A rotating quantum dot: 6 spin-polarized electrons with angular momentum 16 at coupling 1/2

In the 2D continuum and in oscillator units, 6 spin-polarized electrons have H = Σ (pᵢ² + rᵢ²)/2 + Σ 1/(2rᵢⱼ), with 15 pairs. Bound the lowest energy E with total angular momentum 16.

Final and intermediate bounds are rounded outwards (lower ones down, upper ones up), with their coefficients rounded in the safe direction. Gaps come from the printed bounds.

1. No repulsion. Angular momentum 16 takes at least 16 quanta, so E ≥ 16 + 6 = 22.

2. A tangent. 1/r is convex in r², so 1/r ≥ 3/(2d) − r²/(2d³) for any d > 0, which leaves a solvable oscillator. The sum of rᵢⱼ² is the particle number times the sum of squared distances from the centre of mass, so only the relative modes soften, to a frequency Ω. Here Ω² = 1 − 3/d³ and the constant is 11.25/d. The 16 quanta cost 1 each in the centre of mass and Ω < 1 otherwise, so with zero-point motion the oscillators give at least 1 + 21Ω. At and near the optimized d:
d = 2.7: Ω = √(1 − 3/2.7³) ≥ 0.9206 and E ≥ 1 + 21·0.9206 + 11.25/2.7 ≥ 24.499
d = 3: Ω = √(1 − 3/3³) ≥ 0.9428 and E ≥ 1 + 21·0.9428 + 11.25/3 ≥ 24.548
d = 3.7: Ω = √(1 − 3/3.7³) ≥ 0.9699 and E ≥ 1 + 21·0.9699 + 11.25/3.7 ≥ 24.408

3. A determinant. Fill the unit oscillator's orbitals, labelled by right and left circular quanta: (0,0) (1,0) (2,0) (3,0) (4,0) (6,0) for all spins parallel. The pair distribution follows from the form factors ⟨a|e^(ik·r)|b⟩, quoted without e^(−x/2), where x = k²/2. Each mode contributes the Laguerre polynomial Lₙ(y) on the diagonal, and the squared modulus (m!/n!)y^(n−m)[Lₘ^(n−m)(y)]² between m < n quanta, with y = x/2.
The diagonal form factors sum to 6 − 8x + 25x²/8 − 25x³/48 + x⁴/24 − x⁵/640 + x⁶/46080, whose square is 36 − 96x + 203x²/2 − 225x³/4 + 3571x⁴/192 − 3.940625x⁵ + 401x⁶/720 − 137x⁷/2560 + 43x⁸/12288 − 169x⁹/1105920 + 47x¹⁰/11059200 − x¹¹/14745600 + x¹²/2123366400.
Exchange removes the sum of all squared moduli, 6 − 6x + 19x² − 35x³/2 + 1645x⁴/192 − 77x⁵/32 + 4799x⁶/11520 − 353x⁷/7680 + 403x⁸/122880 − 83x⁹/552960 + 47x¹⁰/11059200 − x¹¹/14745600 + x¹²/2123366400.
Halving the rest, Σ⟨e^(ik·rᵢⱼ)⟩ = (15 − 45x + 165x²/4 − 155x³/8 + 321x⁴/64 − 491x⁵/640 + 539x⁶/7680 − 29x⁷/7680 + 9x⁸/81920 − x⁹/737280)e^(−x). By Fourier transformation, xʲe^(−x) adds to ⟨rˢ⟩ the Gaussian's value times (−s/2)(1 − s/2)…(j − 1 − s/2).
In Σ⟨1/rᵢⱼ⟩ the powers of x count as 1, 1/2, 3/4, 15/8, … times √(π/2), which gives (15 − 45/2 + 495/16 − 2325/64 + 33705/1024 − 92799/4096 + 373527/32768 − 261261/65536 + 3648645/4194304 − 765765/8388608)·√(π/2) ≤ 6.9680.
Its centre of mass isn't in the ground state, so the determinant is kept whole, with the oscillator energy 22, half of it kinetic.

4. The upper bound. Stretching that state by t gives ⟨H⟩ ≤ 11/t² + 11t² + 3.484/t. At t = 1.04, E ≤ 25.418.

Result: 24.548 ≤ E ≤ 25.418. The gap is 25.5% of the trial energy's rise above step 1, 3.418.

The single tangent and the same determinant at other couplings, with gaps relative to the upper bound's rise above 22:
Coupling 0.1: 22.5159 ≤ 1 + 21·√(1 − 0.6/2.9³) + 2.25/2.9 ≤ E ≤ 11(1.008² + 1/1.008²) + 0.6968/1.008 ≤ 22.6941, a gap of 25.7%
Coupling 0.3: 23.5385 ≤ 1 + 21·√(1 − 1.8/2.95³) + 6.75/2.95 ≤ E ≤ 11(1.023² + 1/1.023²) + 2.0904/1.023 ≤ 24.0662, a gap of 25.5%
Coupling 0.75: 25.795 ≤ 1 + 21·√(1 − 4.5/3³) + 16.875/3 ≤ E ≤ 11(1.06² + 1/1.06²) + 5.226/1.06 ≤ 27.080, a gap of 25.3%
Coupling 1.25: 28.237 ≤ 1 + 21·√(1 − 7.5/3.1³) + 28.125/3.1 ≤ E ≤ 11(1.1² + 1/1.1²) + 8.71/1.1 ≤ 30.320, a gap of 25.0%
Coupling 2.5: 34.074 ≤ 1 + 21·√(1 − 15/3.3³) + 56.25/3.3 ≤ E ≤ 11(1.18² + 1/1.18²) + 17.42/1.18 ≤ 37.980, a gap of 24.4%

Second case. 6 electrons (5 up, 1 down) have H = Σ (pᵢ² + rᵢ²)/2 + Σ 1/(2rᵢⱼ), with 15 pairs.

1. No repulsion. As in the last case.

2. A tangent. As in the last case.

3. A determinant. Fill the unit oscillator's orbitals, labelled by right and left circular quanta: (0,0) (1,0) (2,0) (3,0) (4,0) for spin up; (6,0) for spin down. The squared form factors between different orbitals are x/2 for (0,0)(1,0); x²/8 for (0,0)(2,0); x³/48 for (0,0)(3,0); x⁴/384 for (0,0)(4,0); x − x²/2 + x³/16 for (1,0)(2,0); 3x²/8 − x³/8 + x⁴/96 for (1,0)(3,0); x³/12 − x⁴/48 + x⁵/768 for (1,0)(4,0); 3x/2 − 3x²/2 + x³/2 − x⁴/16 + x⁵/384 for (2,0)(3,0); 3x²/4 − x³/2 + 11x⁴/96 − x⁵/96 + x⁶/3072 for (2,0)(4,0); 2x − 3x² + 13x³/8 − 19x⁴/48 + 3x⁵/64 − x⁶/384 + x⁷/18432 for (3,0)(4,0).
The diagonal form factors sum to 6 − 8x + 25x²/8 − 25x³/48 + x⁴/24 − x⁵/640 + x⁶/46080, whose square is 36 − 96x + 203x²/2 − 225x³/4 + 3571x⁴/192 − 3.940625x⁵ + 401x⁶/720 − 137x⁷/2560 + 43x⁸/12288 − 169x⁹/1105920 + 47x¹⁰/11059200 − x¹¹/14745600 + x¹²/2123366400.
Exchange removes the sum of all squared moduli, 5 + 5x²/2 − 5x³/4 + 5x⁴/12 − 9x⁵/128 + 31x⁶/4608 − x⁷/3072 + x⁸/147456 (spin up) and 1 − 6x + 51x²/4 − 145x³/12 + 195x⁴/32 − 1.8x⁵ + 949x⁶/2880 − 37x⁷/960 + 143x⁸/49152 − 31x⁹/221184 + 61x¹⁰/14745600 − x¹¹/14745600 + x¹²/2123366400 (spin down).
Halving the rest, Σ⟨e^(ik·rᵢⱼ)⟩ = (15 − 45x + 345x²/8 − 515x³/24 + 2321x⁴/384 − 265x⁵/256 + 113x⁶/1024 − 15x⁷/2048 + 43x⁸/147456 − 7x⁹/1105920 + x¹⁰/17694720)e^(−x).
In Σ⟨1/rᵢⱼ⟩ the powers of x count as 1, 1/2, 3/4, 15/8, … times √(π/2), which gives (15 − 45/2 + 1035/32 − 2575/64 + 81235/2048 − 250425/8192 + 1174635/65536 − 2027025/262144 + 9684675/4194304 − 1786785/4194304 + 4849845/134217728)·√(π/2) ≤ 7.2888.
Its centre of mass isn't in the ground state, so the determinant is kept whole, with the oscillator energy 22, half of it kinetic.

4. The upper bound. Stretching that state by t gives ⟨H⟩ ≤ 11/t² + 11t² + 3.6444/t. At t = 1.04, E ≤ 25.572.

Result: 24.548 ≤ E ≤ 25.572. The gap is 28.7% of the trial energy's rise above step 1, 3.572.

The single tangent and the same determinant at other couplings, with gaps relative to the upper bound's rise above 22:
Coupling 0.1: 22.5159 ≤ 1 + 21·√(1 − 0.6/2.9³) + 2.25/2.9 ≤ E ≤ 11(1.01² + 1/1.01²) + 0.72888/1.01 ≤ 22.7261, a gap of 28.9%
Coupling 0.3: 23.5385 ≤ 1 + 21·√(1 − 1.8/2.95³) + 6.75/2.95 ≤ E ≤ 11(1.025² + 1/1.025²) + 2.18664/1.025 ≤ 24.1602, a gap of 28.8%
Coupling 0.75: 25.795 ≤ 1 + 21·√(1 − 4.5/3³) + 16.875/3 ≤ E ≤ 11(1.06² + 1/1.06²) + 5.4666/1.06 ≤ 27.307, a gap of 28.5%
Coupling 1.25: 28.237 ≤ 1 + 21·√(1 − 7.5/3.1³) + 28.125/3.1 ≤ E ≤ 11(1.1² + 1/1.1²) + 9.111/1.1 ≤ 30.684, a gap of 28.2%
Coupling 2.5: 34.074 ≤ 1 + 21·√(1 − 15/3.3³) + 56.25/3.3 ≤ E ≤ 11(1.19² + 1/1.19²) + 18.222/1.19 ≤ 38.658, a gap of 27.5%

Those upper bounds use this case's own determinant. H doesn't involve spin, so every level of the more polarized first case also occurs here, and its upper bounds carry over. At coupling 1/2 that improves 25.572 to E ≤ 25.418.